A particle in a polyiamond of 19 triangles

·· ·· ▲A ·· ·· ·· ··
▼B ▲C ▼D ▲E ▼F ·· ··
▲G ▼H ▲I ▼J ▲K ▼L ··
▼M ▲N ▼O ▲P ▼Q ▲R ▼S

These equilateral triangles of side 1 are joined along their common edges. Bound the lowest eigenvalue λ₁ of the continuum −∇² with hard walls. Then enclose the next levels.

Bounds are rounded outwards (lower ones down, upper ones up), and the tabulated levels μ are rounded down. Gaps and ratios come from the printed bounds.

The area is 19√3/4, so Faber–Krahn gives λ₁ ≥ 2.208. Along the three lattice directions, chord lengths ℓ are at most (4, 3, 3) in D, E, J and O; (3, 3, 3) in C, H and I; (4, 4, 2) in Q. Each chord costs at least π²/ℓ², |∇ψ|² is 2/3 of the three squared derivatives' sum, and no triangle, listed or not, has a smaller Σ1/ℓ² than the first, so λ₁ ≥ (2π²/3)(1/16 + 1/9 + 1/9) ≥ 1.873.

Crouzeix–Raviart functions are linear on each triangle and match only at edge midpoints. Their lowest level μ obeys μu = 16u − 4s, where s sums u over the other edges of an edge's two triangles. By Collatz–Wielandt, the largest s/u for any positive u on the 21 inner edges bounds μ from below:

edge | u | s | s/u ≤
AD | 37 | 60 + 64 = 124 | 3.352
BC | 37 | 60 + 67 = 127 | 3.433
CD | 60 | 37 + 37 + 67 + 64 = 205 | 3.417
CH | 67 | 37 + 60 + 50 + 83 = 230 | 3.433
DE | 64 | 37 + 60 + 42 + 80 = 219 | 3.422
EF | 42 | 64 + 80 = 144 | 3.429
EJ | 80 | 64 + 42 + 92 + 77 = 275 | 3.438
GH | 50 | 67 + 20 + 83 = 170 | 3.400
GM | 20 | 50 + 18 = 68 | 3.400
HI | 83 | 67 + 50 + 92 + 76 = 285 | 3.434
IJ | 92 | 80 + 83 + 76 + 77 = 316 | 3.435
IO | 76 | 83 + 92 + 41 + 45 = 261 | 3.435
JK | 77 | 80 + 92 + 38 + 53 = 263 | 3.416
KL | 38 | 77 + 53 = 130 | 3.422
KQ | 53 | 77 + 38 + 37 + 29 = 181 | 3.416
MN | 18 | 20 + 41 = 61 | 3.389
NO | 41 | 76 + 18 + 45 = 139 | 3.391
OP | 45 | 76 + 41 + 37 = 154 | 3.423
PQ | 37 | 53 + 45 + 29 = 127 | 3.433
QR | 29 | 53 + 37 + 9 = 99 | 3.414
RS | 9 | 29 | 3.223

So μ ≥ 16 − 4×55/16 = 9/4, from EJ. Liu's bound 1/λ₁ ≤ 1/μ + (0.1893h)² allows for what such functions miss on triangles of side h. With h = 1 it gives λ₁ ≥ 2.082. From above, take a continuous piecewise linear ψ with these values on the lattice with h = 1/2, where dots lie on the wall:

             ·
           ·   ·
 ·   ·   ·   4   ·   ·   ·
   ·   5  10  10   5   ·
     ·  13  17  13   ·   ·   ·
   ·  11  19  20  13   5   ·
 ·   7  15  19  16   9   ·   ·   ·
   ·   6  10  11   8   4   1   ·
     ·   ·   ·   ·   ·   ·   ·

With Σψ² = 3279 and Σψψ′ = 8031 over neighbouring pairs, λ₁ ≤ 32(9837 − 8031)/(9837 + 8031) ≤ 3.235. On finer meshes, the same two methods give:

h | edges | μ | lower | upper | gap/upper | time
1/2 | 99 | 2.6858 | 2.622 | 3.225 | 19% | 10 ms
1/4 | 426 | 2.821 | 2.803 | 3.009 | 6.8% | 20 ms
1/8 | 1764 | 2.871 | 2.866 | 2.941 | 2.6% | 40 ms
1/16 | 7176 | 2.8904 | 2.889 | 2.918 | 0.99% | 0.5 s (also bounding λ₂ to λ₉)

The finest mesh also proves λ₂ ≥ ρ = 6.54. For a normalized trial state u of energy Λ < ρ and a field σ with div σ = −Λu, let η² = ∫|σ − ∇u|². Lehmann–Goerisch gives 1/λ₁ ≤ 1/Λ + ρη²/(Λ²(ρ − Λ)).

degree | triangles | η² | lower | upper Λ | gap/upper | time
2 | 76 | 0.0493 | 2.851 | 2.9384 | 3.0% | 10 ms
4 | 76 | 0.012 | 2.889 | 2.911 | 0.76% | 20 ms
2 | 176, graded | 0.0076 | 2.896 | 2.9101 | 0.48% | 20 ms
4 | 276, graded | 5.8×10⁻⁵ | 2.90318 | 2.903294 | 0.0039% | 40 ms

With λ₇ ≥ 16.7 and six trial states of degree 4, the matrix form of the same bound gives:

level | Liu, h = 1/16 | lower | upper | upper over λ₁'s
2 | 6.543 | 6.57410 | 6.57441 | 2.26
3 | 7.252 | 7.28867 | 7.28915 | 2.51
4 | 11.60 | 11.6925 | 11.6945 | 4.03
5 | 13.06 | 13.1259 | 13.1267 | 4.52
6 | 13.30 | 13.3890 | 13.3916 | 4.61